Two bosons and an impurity in a one-dimensional trap

Two identical bosons A of mass 1 and an atom B of mass 3 move on a continuous line, each in a harmonic trap with ħ = ω = 1. Pairs repel by gδ(x − x′), with g(AA) = 0.5 and g(AB) = 10. E is the lowest level of odd parity of the internal motion, without the centre of mass's ½.

Bounds are rounded outwards (lower ones down, upper ones up). Gaps come from the printed numbers.

In mass-scaled coordinates this is a plane oscillator, where a pair of reduced mass μ makes a δ line of strength γ = g√μ: 0.5√(1/2) = 0.35355 for AA and 10√(3/4) = 8.6603 for AB. Each ordering fills a wedge of angle φ, with cos²φ = (1/2) × (3/4)/1² = 3/8 (52.24°) for AAB and cos²φ = (3/4) × (3/4)/3² = 1/16 (75.52°) for ABA. Free levels are 2, 4, 4, 6, 6, 6, 8, 8, …, and hard cores on all three pairs give 1 + 180°/52.24° in AAB, so 2 ≤ E ≤ 4.446.

In the free state with (1, 0) quanta along and across AA, √π V = 0.35355 + 2 × 8.6603 × 3/8 ≈ 6.849, so first order estimates 2 + 6.849/√π = 5.864, beyond even the hard-core value.

Weinstein weakens each line by letting it act on only n Hermite modes. With G their free resolvent, each negative eigenvalue of 1/γ + G(ε) is a level lifted above ε. Take ε = 2.85 and the mode x exp(−x²/2), which leaves 1.35 for the motion across. On one line G = Γ(−0.425)/2Γ(0.075) = −0.142130. Between lines whose directions differ by θ, √π G = Σⱼ C(2j, j) 4⁻ʲ cos²ʲ⁻¹θ (cos²θ − 2j sin²θ)/(2j + 2 − ε):
AA and AB, θ = 52.24°: √(3/8) × [−1/0.85 − (7/16)/1.15 − (153/512)/3.15 − (1215/8192)/5.15 − 0.0667/7.15 + …], so the whole series gives G = −0.585497
AB and the other AB, θ = 180° − 75.52°: −√(1/16) × [−1/0.85 − (29/32)/1.15 − (177/2048)/3.15 − 0.00679/5.15 − 0.000497/7.15 + …], so G = 0.281156.
On AA and the normalized sum of the AB modes (whose coupling to AA gains √2), 1/γ + G = [[2.828427 − 0.142130, −0.828018], [−0.828018, 0.115470 − 0.142130 + 0.281156]], with eigenvalues −0.00067 and 2.94. Of one free level under 2.85, none can stay, so E ≥ 2.85. At 2.9, [[2.736, −0.805], [−0.805, 0.300]] lifts zero of one, too few.

Rayleigh–Ritz with polynomials in each wedge's polar coordinates gives upper bounds. Gaps are relative to the shift from 2, about 0.868.
n | trial functions | lower | upper | gap | time
1 | 4 | 2.85 | 3.12 | 31% | 40 ms
2 | 12 | 2.8665 | 2.8697 | 0.37% | 40 ms
4 | 40 | 2.86813 | 2.86846 | 0.038% | 50 ms
8 | 84 | 2.868372 | 2.868431 | 0.0068% | 70 ms
16 | 180 | 2.868416 | 2.868429 | 0.0015% | 0.14 s
32 | 288 | 2.8684261 | 2.8684286 | 0.00029% | 0.35 s
So 2.8684261 ≤ E ≤ 2.8684286. Eight modes give 2.624 without AA (whose trial ⟨V⟩ is 0.219) and 2.174 without AB (whose trial ⟨V⟩ is 0.093).

The same methods enclose the other low levels of this symmetry.
level | free | bounds (lower at n = 8) | all cores hard
second | 4 | [4.82123, 4.82143] | 1 + 360°/75.52° ≈ 5.767 in ABA
third | 4 | [5.530510, 5.530512] | 3 + 180°/52.24° ≈ 6.446 in AAB
fourth | 6 | [6.223762, 6.223764] | 3 + 360°/75.52° ≈ 7.767 in ABA
fifth | 6 | [6.78599, 6.78644] | 1 + 360°/52.24° ≈ 7.891 in AAB
sixth | 6 | [7.498621, 7.498630] | 5 + 180°/52.24° ≈ 8.446 in AAB

Scaling all couplings:
g(AA), g(AB) | lower at n = 16 | upper
0.05, 1 | 2.2797823 | 2.2797827
0.25, 5 | 2.6710688 | 2.6710749
1, 20 | 3.115781 | 3.115798
5, 100 | 3.885436 | 3.885448